Three different atoms in a one-dimensional trap

Atoms A, B and C of masses 3, 3 and 1 move on a continuous line, each in a harmonic trap with ħ = ω = 1. Pairs repel by gδ(x − x′), with g(AB) = 3, g(AC) = 5 and g(BC) = 0.5. E is the second level of even parity of the internal motion, without the centre of mass's ½.

Bounds are rounded outwards (lower ones down, upper ones up). Gaps come from the printed numbers.

In mass-scaled coordinates this is a plane oscillator, where a pair of reduced mass μ makes a δ line of strength γ = g√μ: 3√(3/2) = 3.6742 for AB, 5√(3/4) = 4.3301 for AC and 0.5√(3/4) = 0.43301 for BC. Each ordering fills a wedge of angle φ, with cos²φ = (3/2) × (3/4)/3² = 1/8 (69.295°) for BAC, cos²φ = (3/2) × (3/4)/3² = 1/8 (69.295°) for ABC and cos²φ = (3/4) × (3/4)/1² = 9/16 (41.410°) for ACB. Free levels are 1, 3, 3, 3, 5, 5, 5, 5, …, and hard cores on all three pairs give 1 + 180°/69.295° in ABC, so 3 ≤ E ≤ 3.598.

In the free states with (2, 0), (1, 1) and (0, 2) quanta along and across AB, √π V = 3.6742 × [[1, 0, 0], [0, 0, 0], [0, 0, 1/2]] + 4.3301 × [[51/128, −0.1462, 21/128], [−0.1462, 21/64, 0.3800], [21/128, 0.3800, 99/128]] + 0.43301 × [[51/128, 0.1462, 21/128], [0.1462, 21/64, −0.3800], [21/128, −0.3800, 99/128]] ≈ [[5.572, −0.570, 0.781], [−0.570, 1.563, 1.481], [0.781, 1.481, 5.521]], with eigenvalues 0.935, 5.286 and 6.435, so first order estimates 3 + 0.935/√π = 3.528.

Weinstein weakens each line by letting it act on only n Hermite modes. With G their free resolvent, each negative eigenvalue of 1/γ + G(ε) is a level lifted above ε. Take ε = 3.06 and the mode exp(−x²/2), which leaves 2.56 for the motion across. On one line G = Γ(−1.03)/2Γ(−0.53) = −4.6342. Between lines √π G = Σⱼ C(2j, j) 4⁻ʲ cos²ʲφ/(2j + 1 − ε):
AB and AC: −1/2.06 − (1/16)/0.06 + (3/512)/1.94 + (5/8192)/3.94 + 6.68×10⁻⁵/5.94 + …, so the whole series gives G = −0.8598
AB and BC: −1/2.06 − (1/16)/0.06 + (3/512)/1.94 + (5/8192)/3.94 + 6.68×10⁻⁵/5.94 + …, so G = −0.8598
AC and BC: −1/2.06 − (9/32)/0.06 + (243/2048)/1.94 + 0.0556/3.94 + 0.0274/5.94 + …, so G = −2.8717.
On AB, AC and BC, 1/γ + G = [[0.2722 − 4.6342, −0.8598, −0.8598], [−0.8598, 0.2309 − 4.6342, −2.8717], [−0.8598, −2.8717, 2.3094 − 4.6342]], with eigenvalues −6.97, −3.82 and −0.299. Of four free levels under 3.06, one can stay, so E ≥ 3.06. At 3.11, [[−2.214, −0.586, −0.586], [−0.586, −2.256, −1.662], [−0.586, −1.662, −0.177]] lifts two of four, too few.

Rayleigh–Ritz with polynomials in each wedge's polar coordinates gives upper bounds. Gaps are relative to the shift from 3, about 0.334.
n | trial functions | lower | upper | gap | time
1 | hard cores | 3.06 | 3.60 | 162% | 90 ms
2 | 19 | 3.328 | 3.350 | 6.6% | 90 ms
4 | 61 | 3.33354 | 3.33401 | 0.14% | 0.099 s
8 | 127 | 3.333909 | 3.333990 | 0.024% | 0.18 s
16 | 271 | 3.333969 | 3.333990 | 0.0063% | 0.31 s
32 | 433 | 3.3339838 | 3.3339895 | 0.0017% | 0.70 s
So 3.3339838 ≤ E ≤ 3.3339895. Eight modes give 3.154 without AB (whose trial ⟨V⟩ is 0.070), 3.071 without AC (whose trial ⟨V⟩ is 0.078) and 3.306 without BC (whose trial ⟨V⟩ is 0.025).

The same methods enclose the other low levels of this symmetry.
level | free | bounds (lower at n = 8) | all cores hard
lowest | 1 | [2.5759, 2.5774] | 1 + 180°/69.295° ≈ 3.598 in BAC
third | 3 | [4.090547, 4.090584] | 1 + 180°/41.410° ≈ 5.347 in ACB
fourth | 3 | [4.4702, 4.4744] | 3 + 180°/69.295° ≈ 5.598 in BAC
fifth | 5 | [5.29855, 5.29877] | 3 + 180°/69.295° ≈ 5.598 in ABC
sixth | 5 | [5.630184, 5.630205] | 1 + 360°/69.295° ≈ 6.195 in BAC

Scaling all couplings:
g(AB), g(AC), g(BC) | lower at n = 16 | upper
0.3, 0.5, 0.05 | 3.0510639 | 3.0510644
1.5, 2.5, 0.25 | 3.214275 | 3.214288
6, 10, 1 | 3.441053 | 3.441072
30, 50, 5 | 3.5619088 | 3.5619170